Weighted cluster bounds for the extended Hubbard model of poly(1,3-cyclobutadienylene methine)

An infinite chain of C5H3 units is modelled by one π orbital on each of the sites A, B, C, D, E (carbon). Each cell's bonds, with the far end's cell offset in brackets, are of two types:
  α: A–B, A–D, B–C, C–D, with t = 2.4
  β: C–E, E–A(1), with t = 2.2
Coordination numbers are 3 for A and C, and 2 for B, D and E.

  H = Σ_bonds [−t T_ij + V q_i q_j] + Σ_sites (U/2) q_i²,

with T_ij = Σ_σ (c†_iσ c_jσ + h.c.) and q_i = n_i − 1. Here V = 1 and U = 5. Energies are in eV. There is n = 1 electron per site, and e is the ground-state energy per site. How well do clusters of 2 to 8 sites bound e from below?

Bounds are rounded outwards (lower ones down, upper ones up), and levels are rounded down unless marked “about”. Unless stated otherwise, gaps and percentages come from the printed numbers.

Single bonds. Sharing each site's terms equally among its bonds writes H as a sum of two-site operators h.
  α, 4 per cell (1 = A, 2 = B): h = −2.4 T_12 + q_1 q_2 + (5/6) q_1² + 1.25 q_2². Its covalent and even ionic singlets form [[0, −4.8], [−4.8, 13/12]]. With N = 0 to 4 electrons the lowest levels are 37/12, −1.3674, −4.2888, −1.3674 and 37/12.
  β, 2 per cell (1 = C, 2 = E): h = −2.2 T_12 + q_1 q_2 + (5/6) q_1² + 1.25 q_2². Its covalent and even ionic singlets form [[0, −4.4], [−4.4, 13/12]]. The levels are 37/12, −1.1682, −3.8916, −1.1682 and 37/12.
The minima add, so e ≥ [4 × (−4.2888) + 2 × (−3.8916)]/5 ≥ −4.9877.

Upper bounds come from trial states. Uncorrelated sites, filled at random so as to minimize just the on-site terms, have energy 0. A Hartree–Fock state (local spins up to 0.33, a net spin of 0.10 per site) gives e ≤ −1.9626. Matrix-product states of bond dimension 16, 40 and 100 give e ≤ −2.0331, −2.0397 and −2.0409, the last with Sᶻ = 1/2 per cell. A gap is the distance from a lower bound to −2.0409, relative to the energy 2.0409 gained over the uncorrelated sites.

Anderson's clusters. Averaging a ground state over the lattice's symmetries keeps its energy and gives equivalent terms equal means. The equivalent sites are A ~ C and B ~ D. So if a cluster operator h has the same total coefficient, for each type of term, as one cell of H, then 5e = ⟨h⟩, which is at least the lowest level λ of h over all sectors of particle number and Sᶻ. Particle–hole symmetry makes a chemical potential unnecessary. A cluster's means refer to the lowest state of h, or to a mixture if there are several. The table gives the lower bound on e when each total is shared equally, and when the shares are optimized. Sites are named by position, so B1 is site B of cell 1.
row | sites | shape | bonds | largest sector | equal weights | optimized | gap | seconds
(a) | B0 C0 E0 | path | 1α 1β | 9 | −3.5871 | −3.5871 | 76% | <0.1
(b) | B0 C0 D0 E0 | star | 2α 1β | 36 | −2.5808 | −2.5808 | 26% | <0.1
(c) | A0 B0 C0 D0 E0 | 4-ring, one dangling site | 4α 1β | 100 | −2.6580 | −2.3595 | 16% | 0.2
(d) | E0 A1 B1 C1 D1 E1 | 4-ring, two dangling sites | 4α 2β | 400 | −2.2443 | −2.2443 | 10% | 0.2
(e) | A0 B0 C0 D0 E0 A1 B1 | 4-ring, three dangling sites | 5α 2β | 1225 | −2.4380 | −2.1827 | 6.9% | 2
(f) | C0 E0 A1 B1 C1 D1 E1 | 4-ring, three dangling sites | 4α 3β | 1225 | −2.2900 | −2.1584 | 5.8% | 2
(g) | A0 B0 C0 D0 E0 A1 B1 D1 | 4-ring, four dangling sites | 6α 2β | 4900 | −2.3331 | −2.1749 | 6.6% | 6
(h) | C0 E0 A1 B1 C1 D1 E1 A2 | 4-ring, four dangling sites | 4α 4β | 4900 | −2.2751 | −2.1108 | 3.4% | 6
With equal weights (c), (e), (f), (g) and (h) each lose to some smaller cluster. Optimized, (e) with 7 sites beats every equal-weight row.

Number the sites as listed, from 1. Row (c) has bonds α 12 14 23 34, β 35. Its optimized weights round to
  h = −2.23(T_12 + T_14)/2 − 7.37(T_23 + T_34)/2 − 4.4 T_35 − 1.05 q_1² + 6.05 q_3² + 5(q_2² + q_4²)/2 + 2.5 q_5² − 2.11(q_1 q_2 + q_1 q_4)/2 + 6.11(q_2 q_3 + q_3 q_4)/2 + 2 q_3 q_5.
With 0, 1, 2, … electrons the lowest levels are about 18.50, 0.80, −9.85, −11.16, −11.800, −11.797, −11.800, −11.16, −9.85, 0.80, 18.50. The proved minimum gives e ≥ −11.7998/5 ≥ −2.3600. A separate certificate, not shown, has less rounded coefficients, and its own minimum over all particle numbers gives −2.3595.

Row (h) has bonds α 34 36 45 56, β 12 23 57 78. In its certificate, h is the sum over rows of the coefficient times the average of the operators.
operators | equal share | mean at equal shares (uncertified) | optimized coefficient, rounded
T_ij on β bonds, total −4.4:
  T_12, T_78 | 1/2 | 1.61 | −1.06
  T_23, T_57 | 1/2 | 0.78 | −3.34
q_i² on A and C, total 5:
  q_1², q_8² | 1/2 | 0.28 | −0.13
  q_3², q_5² | 1/2 | 0.35 | 5.13
q_i q_j on β bonds, total 2:
  q_1 q_2, q_7 q_8 | 1/2 | −0.24 | 0.26
  q_2 q_3, q_5 q_7 | 1/2 | −0.08 | 1.74
The terms that leave no choice add −9.6(T_34 + T_36 + T_45 + T_56)/4 + 5(q_4² + q_6²)/2 + 2.5(q_2² + q_7²)/2 + 4(q_3 q_4 + q_3 q_6 + q_4 q_5 + q_5 q_6)/4.
The levels are about 18.50, 8.51, −0.10, −4.45, −7.56, −9.10, −10.16, −10.553, −10.554, −10.553, −10.16, −9.10, −7.56, −4.45, −0.10, 8.51, 18.50. The proved minimum gives e ≥ −10.5545/5 = −2.1109. A separate certificate with less rounded coefficients gives −2.1108. Equal weights let ⟨T_12⟩ exceed ⟨T_23⟩ by 0.83, and the optimum brings both to about 1.21.

Reweighting (h) gains 0.1643, or 70% of its gap at equal weights. By the unrounded bounds of separate runs, reweighting only T_ij gives 38% of that gain, only q_i q_j gives 21% and only q_i² gives 4%. Reweighting all but T_ij gives 76%, all but q_i q_j gives 99% and all but q_i² gives 41%.

The gap 0.0699 of (h) splits among the terms of H by the difference of their uncertified means:
term | coefficient per site | mean in the bound | in the best trial state | part of the gap
T_ij on α bonds | −1.92 | 0.9084 | 0.8956 | 0.025
T_ij on β bonds | −0.88 | 1.2067 | 1.1375 | 0.061
q_i² on A and C | 1 | 0.3881 | 0.3810 | −0.007
q_i² on B and D | 1 | 0.2643 | 0.2567 | −0.008
q_i² on E | 0.5 | 0.3672 | 0.3491 | −0.009
q_i q_j on α bonds | 0.8 | −0.0973 | −0.0950 | 0.002
q_i q_j on β bonds | 0.4 | −0.1572 | −0.1417 | 0.006

Result: −2.1108 ≤ e ≤ −2.0409 eV, a gap of 3.4%. The lower bound comes from the separate certificate for row (h). The best mean-field energy found, −1.9626, is too high by 0.0783 to 0.1482.